Two electrons in a double well, in one dimension

Two electrons (ħ = m = 1) move in the continuum on the whole line, in the potential v(x) = −2.5 exp(−(x + 1)²) − 2.5 exp(−(x − 1)²). They have the softened Coulomb repulsion w(r) = 2/√(r² + 0.25). E is the lowest singlet, and E′ the lowest triplet.

Bounds, including those on v and orbital energies, are rounded outwards (lower ones down, upper ones up); a tiny safety margin can shift even round values. Gaps come from the printed numbers.

Cutting the line at ±7 with Neumann conditions can only lower E, and v ≥ −0.001 outside. With one or two electrons out there, their repulsion dropped and the rest bounded as below, the energy is at least −1.985 − 0.001 = −1.986 or −2 × 0.001 = −0.002. So a lower bound for |x| < 7 holds on the whole line, up to −1.986.

Inside the cuts, orbitals 1 to 7 have energies of at least −1.985, −1.420, −0.370, 0.019, 0.058, 0.226, 0.453. Dropping w gives E ≥ −2 × 1.985 = −3.970.

A preliminary trial state gives E ≤ −2.41. Bazley's inequality w ≥ P[P(w + c)⁻¹P]⁻¹P − c holds for any projection P and shift c > 0. If P keeps the orbital products with energy under the cutoff −2.41 + c, all others stay at or above −2.41, and a finite matrix gives the bound. For the orbitals (1,1) alone, ⟨w⟩ ≈ 2.148 would become 1/0.49615 − 0.3 ≈ 1.716 at c = 0.3. The cutoff −2.11 keeps (1,1), (1,2), (1,3) and (2,2), where 1/(w + 0.3) ≈ [[0.496, 0, −0.128, −0.171], [0, 0.408, 0, 0], [−0.128, 0, 0.656, 0.177], [−0.171, 0, 0.177, 0.623]]. From unrounded entries and orbital energies, H becomes [[−1.990, 0, 0.297, 0.542], [0, −1.252, 0, 0], [0.297, 0, −0.965, −0.397], [0.542, 0, −0.397, −1.272]], which gives −2.423. The best trial state's main configurations in the first eight orbitals have these uncertified weights.
orbitals | energy | in that matrix's lowest state | in the best trial state (hard-wall orbitals)
(1,1) | −2 × 1.985 = −3.970 | 0.6703 | 0.6612
(2,2) | −2 × 1.420 = −2.840 | 0.2395 | 0.2436
(1,3) | −1.985 − 0.370 = −2.355 | 0.0902 | 0.0939
(1,5) | −1.985 + 0.058 = −1.927 | left out | 0.0008
(1,7) | −1.985 + 0.453 = −1.532 | left out | 0.0003
all others | – | under 0.0005 | 0.0002

Rayleigh–Ritz with walls at ±7 gives upper bounds, and gaps are relative to w's effect, 1.55.
c | cutoff | Neumann states | lower | upper | gap | time
0.3 | −2.11 | 4 | −2.4226 | −2.4164 | 0.40% | 0.10 s
1.5 | −0.91 | 14 | −2.4208 | −2.4186 | 0.14% | 90 ms
3 | 0.59 | 36 | −2.42032 | −2.41963 | 0.045% | 0.097 s
10 | 7.59 | 155 | −2.420063 | −2.419990 | 0.0047% | 0.16 s
30 | 27.59 | 478 | −2.4200423 | −2.4200363 | 0.00039% | 0.59 s
So −2.4200423 ≤ E ≤ −2.4200363. Removing one electron leaves one electron in [−1.98424, −1.98423], costing 0.4357963 to 0.4358123.

The same method encloses the other state.
state | bound without w (inside the cuts) | main orbitals and weight | lower | upper | minus E
lowest triplet | −3.405 | (1,2), 95% | −2.3450161 | −2.3450085 | [0.0750202, 0.0750338]

Other repulsions give:
w | E | E′ − E (≥ 0 by Lieb–Mattis)
0.2/√(r² + 0.25) | [−3.76027, −3.76026] | [0.47174, 0.47176]
0.5/√(r² + 0.25) | [−3.47330, −3.47328] | [0.35329, 0.35333]
1/√(r² + 0.25) | [−3.06107, −3.06105] | [0.21119, 0.21122]
3/√(r² + 0.25) | [−1.987, −1.908] | [0, 0.117]